Lattice gas on the square-octagon lattice, with V₁, V₂, V₃, W₁ and W₂

The infinite square-octagon lattice consists of the integer points (x, y) with exactly one coordinate divisible by 3, with metric R² = x² + y². Each site has an occupation n = 0 or 1, and H = Σ V nᵢnⱼ + Σ W nᵢnⱼnₖ, counting each pair once, with couplings labelled by symmetry class. W₁ acts on every image of the triangle (1,0), (2,0), (0,1) (2 per site). W₂ acts on every image of the right triangle (−1,0), (1,0), (0,1) (1 per site).

class | R² | example | pairs per site
1 | 1 | (1,0) to (2,0) | 1/2
2 | 2 | (1,0) to (0,1) | 1
3 | 4 | (−1,0) to (1,0) | 1/2

Bound the least energy per site E₀ at each density θ from 0 to 1, for (V₁, V₂, V₃, W₁, W₂) = (6, 3, 4, 1, 1), (10, 4, 2, 1, 1), (3, 1, 1, −1, 1), (20, 6, 3, −1, 2) and (20, 15, 13, 5, −8).

With spatial averages θ = ⟨n⟩, P = ⟨nᵢnⱼ⟩ and T = ⟨nᵢnⱼnₖ⟩, the energy per site is E = (1/2)V₁P₁ + V₂P₂ + (1/2)V₃P₃ + 2W₁T₁ + W₂T₂. An inequality that holds in every state of a small cluster can be averaged over all the cluster's symmetry images. That makes it a linear constraint on these moments in any configuration, periodic or not. Below, a, b, c, … are the values on a cluster's sites, in order, and brackets give the classes of their pairs. Coexisting domains of two structures attain the chord between their points (θ, E). Kanamori's method proves a chord to be E₀ by writing E minus the chord as a sum of nonnegative terms.

For (6, 3, 4, 1, 1), E = 3P₁ + 3P₂ + 2P₃ + 2T₁ + T₂. A search of periodic cells suggests these structures, with moments (θ, P₁, P₂, P₃, T₁, T₂):
I: the empty lattice; (0, 0, 0, 0, 0, 0); E = 0
II: particles only where x ≡ 1 mod 3 (4-site cell); (1/4, 0, 0, 0, 0, 0); E = 0
III: particles only where x + y ≡ 2 mod 3 (4-site cell); (1/2, 0, 1/4, 0, 0, 0); E = 3/4
IV: vacancies only where 2x + 3y ≡ 0, 4 mod 6 (8-site cell); (5/8, 1/4, 1/4, 1/2, 0, 1/8); E = 21/8
V: vacancies only where x ≡ 2 mod 3 (4-site cell); (3/4, 1/2, 1/2, 1/2, 1/4, 1/4); E = 19/4
VI: the full lattice; (1, 1, 1, 1, 1, 1); E = 11

Chord I–II is exact, as E = 3P₁ + 3P₂ + 2P₃ + 2T₁ + T₂ ≥ 0.
On the square a (0,−1), b (−1,0), c (1,0), d (0,1) [ab, ac, bd, cd in class 2; ad, bc in 3], the integer N = a+b+c+d has ⟨N⟩ = 4θ and ⟨N²⟩ = 4θ + 8P₂ + 4P₃, so (N−1)(N−2) ≥ 0 gives L₁ = 1 − 4θ + 4P₂ + 2P₃ ≥ 0.
Chord II–III is exact, as E − (3θ − 3/4) = (3/4)L₁ + 3P₁ + (1/2)P₃ + 2T₁ + T₂ ≥ 0.
On (1,0), (2,0) [in class 1], L₂ = ⟨(1−a)(1−b)⟩ = 1 − 2θ + P₁ ≥ 0.
On the right triangle a (−1,0), b (1,0), c (0,1) [ac, bc in 2; ab in 3; abc in T₂], L₃ = ⟨(1−a)(1−b)(1−c)⟩ = 1 − 3θ + 2P₂ + P₃ − T₂ ≥ 0.
On a (0,−1), b (1,0), c (2,0), d (0,1) [bc in 1; ab, bd in 2; abc, bcd in T₁; abd in T₂], L₄ = ⟨abcd + b(1−a)(1−c)(1−d)⟩ = θ − P₁ − 2P₂ + 2T₁ + T₂ ≥ 0.
On the square a (0,−1), b (−1,0), c (1,0), d (0,1), add these lines, whose means follow the arrows:
  a + b + c + d → 4θ
  −2(ab + ac + bd + cd) → −8P₂
  −2(ad + bc) → −4P₃
  3(abc + abd + acd + bcd) → 12T₂
Over 2⁴ states the least sum is 0, so L₅ = θ − 2P₂ − P₃ + 3T₂ ≥ 0.
Chord III–IV is exact, as E − (15θ − 27/4) = (7/2)L₂ + (13/4)L₃ + (1/2)L₄ + (5/4)L₅ + T₁ ≥ 0.
On (1,0), (0,1) [in class 2], L₆ = ⟨(1−a)(1−b)⟩ = 1 − 2θ + P₂ ≥ 0.
Chord IV–V is exact, as E − (17θ − 8) = 4L₂ + 3L₃ + L₄ + L₅ + L₆ ≥ 0.
On (1,0), (2,0), (0,1) [ab in 1; ac in 2; abc in T₁], L₇ = ⟨a(1−b)(1−c)⟩ = θ − P₁ − P₂ + T₁ ≥ 0.
On (−1,0), (1,0), (0,1) [ac, bc in class 2; abc in T₂], L₈ = ⟨c(1−a)(1−b)⟩ = θ − 2P₂ + T₂ ≥ 0.
Chord V–VI is exact, as E − (25θ − 14) = 5L₂ + 2L₃ + 7L₆ + 2L₇ + 3L₈ ≥ 0.

So at chemical potential μ the ground state has θ = 1/4 for 0 < μ < 3, θ = 1/2 for 3 < μ < 15, θ = 5/8 for 15 < μ < 17 and θ = 3/4 for 17 < μ < 25. A linear program at fixed θ also bounds E₀, starting from the range that the one-site moment leaves each term alone (Fréchet's inequalities). The table gives its bound at the θ of II, III, IV and V as larger clusters are admitted, and the worst gap there, relative to the 13/8 by which III beats a random arrangement with the same θ, which has E = 19/8.

θ | 1/4 | 1/2 | 5/8 | 3/4 | gap
each term alone (Fréchet) | 0 | 0 | 2 | 19/4 | 46%
plus L on ≤ 3 sites | 0 | 3/4 | 35/16 | 19/4 | 27%
plus L on ≤ 4 sites | 0 | 3/4 | 21/8 | 19/4 | 0

For (10, 4, 2, 1, 1), E = 5P₁ + 4P₂ + P₃ + 2T₁ + T₂. The candidates are:
I: θ = 0, E = 0
II: θ = 1/4, E = 0
VII: particles only where 3x + y ≡ 0, 1, 5 mod 6 (8-site cell); (1/2, 0, 0, 1/2, 0, 0); E = 1/2
IV: θ = 5/8, E = 23/8
V: θ = 3/4, E = 23/4
VI: θ = 1, E = 13

Chord I–II is exact, as E = 5P₁ + 4P₂ + P₃ + 2T₁ + T₂ ≥ 0.
Chord II–VII is exact, as E − (2θ − 1/2) = (1/2)L₁ + 5P₁ + 2P₂ + 2T₁ + T₂ ≥ 0.
Chord VII–IV is exact, as E − (19θ − 9) = 5L₂ + 2L₃ + L₅ + 2L₆ + 2T₁ ≥ 0.
Chord IV–V is exact, as E − (23θ − 23/2) = 6L₂ + (3/2)L₃ + L₄ + (1/2)L₅ + 4L₆ ≥ 0.
Chord V–VI is exact, as E − (29θ − 16) = 7L₂ + L₃ + 8L₆ + 2L₇ + 2L₈ ≥ 0.
So θ = 1/4 for 0 < μ < 2, θ = 1/2 for 2 < μ < 19, θ = 5/8 for 19 < μ < 23 and θ = 3/4 for 23 < μ < 29.

For (3, 1, 1, −1, 1), E = (3/2)P₁ + P₂ + (1/2)P₃ − 2T₁ + T₂. The candidates are:
I: θ = 0, E = 0
II: θ = 1/4, E = 0
III: θ = 1/2, E = 1/4
VIII: vacancies only at (0,1), (1,3), with periods (3,3), (3,−3) (8-site cell); (3/4, 1/2, 1/2, 1/2, 3/8, 1/4); E = 1
VI: θ = 1, E = 2

On a (0,−1), b (1,0), c (2,0), d (0,1) [bc in class 1; abc, bcd in T₁; abd in T₂], L₉ = ⟨abd(1−c) + bc(1−a)(1−d)⟩ = P₁ − 2T₁ + T₂ ≥ 0.
Chord I–II is exact, as E = L₉ + (1/2)P₁ + P₂ + (1/2)P₃ ≥ 0.
Chord II–III is exact, as E − (θ − 1/4) = (1/4)L₁ + L₉ + (1/2)P₁ ≥ 0.
Chord III–VIII is exact, as E − (3θ − 5/4) = (1/2)L₂ + (3/4)L₃ + (1/4)L₅ + L₉ ≥ 0.
Chord VIII–VI is exact, as E − (4θ − 2) = (1/2)L₂ + (1/2)L₃ + L₆ + (1/2)L₈ + L₉ ≥ 0.
So θ = 1/4 for 0 < μ < 1, θ = 1/2 for 1 < μ < 3 and θ = 3/4 for 3 < μ < 4. At θ = 1/2 the linear program's bound, with Fréchet's inequalities always kept, drops from 1/4 to −3/4 without L₉. No other single L matters there.

For (20, 6, 3, −1, 2), E = 10P₁ + 6P₂ + (3/2)P₃ − 2T₁ + 2T₂. The candidates are:
I: θ = 0, E = 0
II: θ = 1/4, E = 0
VII: θ = 1/2, E = 3/4
VIII: θ = 3/4, E = 17/2
VI: θ = 1, E = 35/2

Chord I–II is exact, as E = L₉ + 9P₁ + 6P₂ + (3/2)P₃ + T₂ ≥ 0.
Chord II–VII is exact, as E − (3θ − 3/4) = (3/4)L₁ + L₉ + 9P₁ + 3P₂ + T₂ ≥ 0.
Chord VII–VIII is exact, as E − (31θ − 59/4) = 9L₂ + (11/4)L₃ + (5/4)L₅ + 3L₆ + L₉ ≥ 0.
Chord VIII–VI is exact, as E − (36θ − 37/2) = 9L₂ + (3/2)L₃ + 8L₆ + (5/2)L₈ + L₉ ≥ 0.
So θ = 1/4 for 0 < μ < 3, θ = 1/2 for 3 < μ < 31 and θ = 3/4 for 31 < μ < 36. At θ = 1/2 the linear program's bound drops from 3/4 to −1/4 without L₉. No other single L matters there.

For (20, 15, 13, 5, −8), E = 10P₁ + 15P₂ + (13/2)P₃ + 10T₁ − 8T₂. The candidates are:
I: θ = 0, E = 0
II: θ = 1/4, E = 0
VII: θ = 1/2, E = 13/4
IX: vacancies only at (0,−1), (3,−1), (0,1), (3,1), (−1,3), (1,3), with periods (6,0), (0,6) (16-site cell); (5/8, 1/4, 1/4, 5/8, 0, 1/4); E = 133/16
X: vacancies only where 3x + y ≡ 1, 5 mod 6 (8-site cell); (3/4, 1/2, 1/2, 3/4, 1/4, 1/2); E = 127/8
VI: θ = 1, E = 67/2

On the sites of L₈, ⟨ac(1−b) + bc(1−a)⟩ = 2P₂ − 2T₂, so L₁₀ = P₂ − T₂ ≥ 0.
Chord I–II is exact, as E = 8L₁₀ + 10P₁ + 7P₂ + (13/2)P₃ + 10T₁ ≥ 0.
On the sites of L₅, add:
  −4(a + b + c + d) → −16θ
  4(ab + ac + bd + cd) → 16P₂
  4(ad + bc) → 8P₃
  −3(abc + abd + acd + bcd) → −12T₂
Over 2⁴ states the least sum is −4, so L₁₁ = 1 − 4θ + 4P₂ + 2P₃ − 3T₂ ≥ 0.
Chord II–VII is exact, as E − (13θ − 13/4) = (5/4)L₁ + 2L₁₀ + 2L₁₁ + 10P₁ + 10T₁ ≥ 0.
Chord VII–IX is exact, as E − ((81/2)θ − 17) = 10L₂ + (7/2)L₃ + 2L₆ + (3/2)L₁₁ + 10T₁ ≥ 0.
On a (1,0), b (2,0), c (0,1), d (3,1), e (0,2), f (3,2), add:
  −(c + d) → −2θ
  −ab → −P₁
  −(ac + bd) → −2P₂
  cd − ef → 0, in a further class 6′, with R² = 9
  abc + abd + ace + bdf → 4T₁
Over 2⁶ states the least sum is −2, so L₁₂ = 2 − 2θ − P₁ − 2P₂ + 4T₁ ≥ 0.
Chord IX–X is exact, as E − ((121/2)θ − 59/2) = (25/2)L₂ + (7/2)L₃ + 7L₆ + (3/2)L₁₁ + (5/2)L₁₂ ≥ 0.
Chord X–VI is exact, as E − ((141/2)θ − 37) = 20L₂ + (7/2)L₃ + 12L₆ + 10L₇ + (3/2)L₁₁ ≥ 0.
So θ = 1/4 for 0 < μ < 13, θ = 1/2 for 13 < μ < 81/2, θ = 5/8 for 81/2 < μ < 121/2 and θ = 3/4 for 121/2 < μ < 141/2.

The searches whose results were kept took 0.1 s, with candidate clusters and inequalities already listed.